When does the tail (r − 1)²/r⁸ outside a hard core first bind in the s wave? Pointwise and averaged bounds

Take H = −∇² − g v(r) (ħ = 1, mass ½) in the continuum in three dimensions, with v(r) = (r − 1)²/r⁸ outside a hard core at r = 1, where the wavefunction vanishes. Bound states with ℓ = 0 appear at g = g₁, g₂, …. Write the radial function at zero energy as f/r, and bound g₁ by iterating from f₀ = 1 − 1/r. Compare the start 1 − 1/r², and the case of ℓ = 1.

Bounds are rounded outwards (lower ones down, upper ones up), and Temple's parameter ρ is rounded down. Errors and gaps come from the printed numbers.

Let h = Gf be the bounded solution of −h″ = v f with h(1) = 0. G has a positive kernel and eigenvalues 1/gⱼ, so g₁ lies between the extremes of f/Gf for any positive f (Collatz–Wielandt). Put fₙ₊₁ = Gfₙ.

v f₀ = 1/r⁶ − 3/r⁷ + 3/r⁸ − 1/r⁹
f₁ = 1/280 − 1/(20r⁴) + 1/(10r⁵) − 1/(14r⁶) + 1/(56r⁷)
f₀/f₁ has an interior minimum just above 192.6 at r ≈ 2.0, and has its maximum, from the slopes, 1/(1/280) = 280 at r = 1.
v f₁ = 1/(280r⁶) − 1/(140r⁷) + 1/(280r⁸) − 1/(20r¹⁰) + 1/(5r¹¹) − 9/(28r¹²) + 73/(280r¹³) − 3/(28r¹⁴) + 1/(56r¹⁵)
f₂ = 127/7207200 − 1/(5600r⁴) + 1/(4200r⁵) − 1/(11760r⁶) + 1/(1440r⁸) − 1/(450r⁹) + 9/(3080r¹⁰) − 73/(36960r¹¹) + 1/(1456r¹²) − 1/(10192r¹³)
f₁/f₂ has an interior minimum just above 199.76 at r ≈ 2.0, and has its maximum, from the slopes, (1/280)/(127/7207200) = 25740/127 ≈ 202.68 at r = 1.

G is symmetric, so aᵢ₊ⱼ = ∫₁^∞ v fᵢ fⱼ dr depends only on i + j, and each aₖ/aₖ₊₁ is a Rayleigh quotient above g₁.
a₀ = 1/5 − 2/3 + 6/7 − 1/2 + 1/9 = 1/630 ≈ 0.001587302
a₁ = 797/100900800 ≈ 7.898847×10⁻⁶, a₀/a₁ = 160160/797 ≈ 200.9536
a₂ ≈ 3.9401594×10⁻⁸, a₁/a₂ = 36040340/179779 ≈ 200.4702
a₃ ≈ 1.9657861×10⁻¹⁰, a₂/a₃ ≈ 200.4368
a₄ ≈ 9.8076286×10⁻¹³, a₃/a₄ ≈ 200.4344

Temple's inequality needs a number ρ ≤ g₂. Here Tr G = ∫₁^∞ r v (1 − 1/r) dr = 1/140 ≈ 0.0071429, so g₁ ≤ a₁/a₂ ≤ 200.5 gives g₂ ≥ 1/(1/140 − 1/200.5) ≥ 463. With ρ = 463, g₁ ≥ (ρaₖ₊₁ − aₖ)/(ρaₖ₊₂ − aₖ₊₁) if the numerator is positive, and k = 0 gives about 0.00206986/0.0000103441. The row for fₙ gives the extremes of fₙ₋₁/fₙ, and then Temple's lower and Rayleigh's upper bound from the unrounded moments up to a₂ₙ, each pair with its relative gap.

iterate | least ratio | greatest | gap/g₁ | Temple | Rayleigh | gap/g₁
f₁ | 192.6 | 280 | 44% | 200.10 | 200.471 | 0.19%
f₂ | 199.76 | 202.7 | 1.5% | 200.4325 | 200.43440 | 0.00095%

A validated node count gives 200.434198 < g₁ < 200.434199, and g₂ ≈ 1086. Measured from the middle of that interval, the last step divided the least ratio's error by 12 and Rayleigh's by 180. Knowing g₂ ≥ 1085 would raise Temple's bound at f₂ to 200.43384, and cut its error from 0.00085% to 0.00018%.

Starting instead from f₀ = 1 − 1/r²:
v f₀ = 1/r⁶ − 2/r⁷ + 2/r⁹ − 1/r¹⁰
f₁ = 13/2520 − 1/(20r⁴) + 1/(15r⁵) − 1/(28r⁷) + 1/(72r⁸)
f₀/f₁ has an interior minimum just above 185 at r ≈ 3.0, and has its maximum, from the slopes, 2/(1/180) = 360 at r = 1.
v f₁ = 13/(2520r⁶) − 13/(1260r⁷) + 13/(2520r⁸) − 1/(20r¹⁰) + 1/(6r¹¹) − 11/(60r¹²) + 13/(420r¹³) + 43/(504r¹⁴) − 4/(63r¹⁵) + 1/(72r¹⁶)
f₂ = 53/2018016 − 13/(50400r⁴) + 13/(37800r⁵) − 13/(105840r⁶) + 1/(1440r⁸) − 1/(540r⁹) + 1/(600r¹⁰) − 13/(55440r¹¹) − 43/(78624r¹²) + 2/(5733r¹³) − 1/(15120r¹⁴)
f₁/f₂ has its minimum (13/2520)/(53/2018016) = 52052/265 ≈ 196.42 at r = ∞, and has its maximum, from the slopes, (1/180)/(61/2293200) = 12740/61 ≈ 208.85 at r = 1.
a₀ = 1/5 − 1/3 − 1/7 + 1/2 − 1/9 − 1/5 + 1/11 = 5/1386 ≈ 0.003607504
a₁ = 19633/1102701600 ≈ 0.00001780445, a₀/a₁ = 3978000/19633 ≈ 202.6180
a₂ ≈ 8.868290×10⁻⁸, a₁/a₂ ≈ 200.7654
So a₁/a₂ gives g₁ ≤ 200.77, an error of 0.17% instead of 0.018%, and f₁/f₂ lies between 196.4 and 208.9, a gap of 6.2% instead of 1.5%.

For ℓ = 1, the radial function is f/r², −h″ + 2h′/r = v f with h(1) = 0, and aᵢ₊ⱼ = ∫₁^∞ v fᵢ fⱼ dr/r². From f₀ = 1 − 1/r:
v f₀ = 1/r⁶ − 3/r⁷ + 3/r⁸ − 1/r⁹
f₁ = 1/504 − 1/(28r⁴) + 3/(40r⁵) − 1/(18r⁶) + 1/(70r⁷)
f₀/f₁ has an interior minimum just above 366 at r ≈ 2.4, and has its maximum, from the slopes, 1/(1/840) = 840 at r = 1.
v f₁ = 1/(504r⁶) − 1/(252r⁷) + 1/(504r⁸) − 1/(28r¹⁰) + 41/(280r¹¹) − 76/(315r¹²) + 101/(504r¹³) − 53/(630r¹⁴) + 1/(70r¹⁵)
f₂ = 1373/272432160 − 1/(14112r⁴) + 1/(10080r⁵) − 1/(27216r⁶) + 1/(2464r⁸) − 41/(30240r⁹) + 38/(20475r¹⁰) − 101/(77616r¹¹) + 53/(113400r¹²) − 1/(14560r¹³)
f₁/f₂ has an interior minimum just above 392 at r ≈ 3.3, and has its maximum, from the slopes, (1/840)/(1241/454053600) = 540540/1241 ≈ 435.57 at r = 1.
a₀ = 1/7 − 1/2 + 2/3 − 2/5 + 1/11 = 1/2310 ≈ 0.0004329004
a₁ = 5393/5145940800 ≈ 1.048011×10⁻⁶, a₀/a₁ = 2227680/5393 ≈ 413.0688
a₂ ≈ 2.575073×10⁻⁹, a₁/a₂ = 318160035/781753 ≈ 406.9828
a₃ ≈ 6.345923×10⁻¹², a₂/a₃ ≈ 405.7838
a₄ ≈ 1.564951×10⁻¹⁴, a₃/a₄ ≈ 405.5030
Tr G = 4/945 ≈ 0.0042328 and g₁ ≤ a₁/a₂ ≤ 407 allow ρ = 563. Temple's quotient at f₂ is about (9.97682×10⁻¹⁰)/(2.46475×10⁻¹²), so the moments give 404.78 ≤ g₁ ≤ 405.504, while f₁/f₂ lies between 392 and 436. These gaps are 0.18% and 11% of the node count's g₁ ≈ 405.4.